20 pairs in 30 levels of a rectangular box, with two bands

A grain has 30 twofold levels at ε₁, …, ε₃₀ = 0, 2.2, 2.3, 3.3, 4.7, 7.8, 8, 9.4, 10.1, 10.9, 12.6, 13.1, 15.6, 15.7, 16.5, 17.2, 17.3, 17.8, 18.7, 21, 21.2, 22.5, 23.4, 25.1, 25.7, 25.9, 26.7, 27.1, 28.1, 29. With b_i† creating a pair in level i and n_i = b_i†b_i = 0 or 1, H = Σ 2ε_i n_i − Σ G_ij b_i†b_j, where G_ij = 0.2 among odd levels, 0.1 among even ones and −0.3 between the two. Bound the lowest energy E of 40 electrons that are all paired (3.0×10⁷ states).

Bounds are rounded outwards (lower ones down, upper ones up). Gaps come from the printed numbers.

The best single filling of 20 levels gives E ≤ 448.4 − 3 = 445.4. Second-order perturbation theory lowers that by 0.3²/0.3 + 0.3²/4.7 + 0.3²/6.7 + 0.3²/7.7 + … (200 terms) ≈ 0.827, to 444.573, which the bounds below show to be over E. ⟨H⟩ is linear in the positive matrix P_ij = ⟨b_i†b_j⟩ of trace 20, and a single pair's energies are ≥ −0.34, 3.89, 4.62, 6.48, 9.18, …, so E ≥ 20·(−0.34) = −6.80. Yang's cap of 20·11/30 = 22/3 on P's eigenvalues gives E ≥ (22/3)·(−0.34) + (22/3)·3.89 + (16/3)·4.62 ≥ 50.67.

Projected BCS gives E ≤ 444.458, a gain of 0.942 on the single filling, and gaps are shares of that. Minimizing ⟨H⟩ under more and more conditions that every state obeys (⪰ 0 marks a Gram matrix) gives lower bounds:
(1) P ⪰ 0, ⟨n_i⟩ ≤ 1 and Σ⟨n_i⟩ = 20 (465 moments, 0.3 s): E ≥ 341.912, gap 10886%. This optimum has |P(1,2)| = 1.00, above √((1 − ⟨n₁⟩)(1 − ⟨n₂⟩)) = √((1 − 1.00)(1 − 1.00)), which (2) forbids.
(2) Holes, ⟨b_i b_j†⟩ ⪰ 0 (465 moments, 0.3 s): E ≥ 444.129, gap 35%.
(3) Positive density matrices for all 435 sets of two levels (900 moments, 2 s): E ≥ 444.129, no gain to these digits.
(4) ⟨n_i n_j⟩ ⪰ 0 and Σ_j ⟨n_i n_j⟩ = 20⟨n_i⟩ (900 moments, 2 s): E ≥ 444.159, gap 32%. This optimum violates (5), with the eigenvalue −0.034 at k = 21.
(5) The 60 matrices ⟨m b_i†b_j + (1 − m) b_j b_i†⟩ ⪰ 0, with m = n_k or 1 − n_k and i, j ≠ k (900 moments, 6 s): E ≥ 444.174, gap 30%.
At (5), dropping (2) gives 444.132, (3) gives 444.130 and (4) gives 444.174.

Some of the moments at some of these optima (uncertified), beside the trial states':
optimum | (1) | (2) | (4) | (5) | projected BCS
⟨n₁⟩ | 1.00 | 1.00 | 1.00 | 1.00 | 1.00
⟨n₁₇⟩ | 1.00 | 0.98 | 0.99 | 0.99 | 0.99
⟨n₁₈⟩ | 1.00 | 0.99 | 0.99 | 0.99 | 0.99
⟨n₁₉⟩ | 0.92 | 0.96 | 0.97 | 0.97 | 0.97
⟨n₂₀⟩ | 0.19 | 0.59 | 0.61 | 0.60 | 0.69
⟨n₂₁⟩ | 0.26 | 0.41 | 0.39 | 0.38 | 0.30
⟨n₂₂⟩ | 0.12 | 0.04 | 0.04 | 0.04 | 0.04
⟨n₂₃⟩ | 0.13 | 0.03 | 0.03 | 0.03 | 0.03
⟨n₂₄⟩ | 0.06 | 0.01 | 0.01 | 0.01 | 0.01
⟨n₃₀⟩ | 0.03 | 0.003 | 0.003 | 0.003 | 0.002
P(20,1) | −0.44 | −0.01 | −0.01 | −0.01 | −0.01
P(20,19) | −0.42 | −0.11 | −0.08 | −0.09 | −0.08
P(20,21) | −0.23 | −0.49 | −0.47 | −0.45 | −0.38
P(20,22) | 0.15 | 0.14 | 0.12 | 0.13 | 0.14
P(20,30) | 0.08 | 0.03 | 0.03 | 0.03 | 0.04
P's top eigenvalue | 20.00 | 1.45 | 1.37 | 1.37 | 1.35

In all, E is 444.174 to 444.458, with the lower bound from step (5), whose own certificate isn't printed. Other sectors are bounded by separate runs of step (5) and of the trial states. A single electron added to level 21 blocks it and brings ε = 21.2, for an energy of 465.963 to 466.036, while 20 pairs have 444.174 to 444.458 and 21 have 486.727 to 486.859. The first minus the mean of the other two, an odd–even difference, is 0.304 to 0.586, so an unpaired electron in this level costs energy.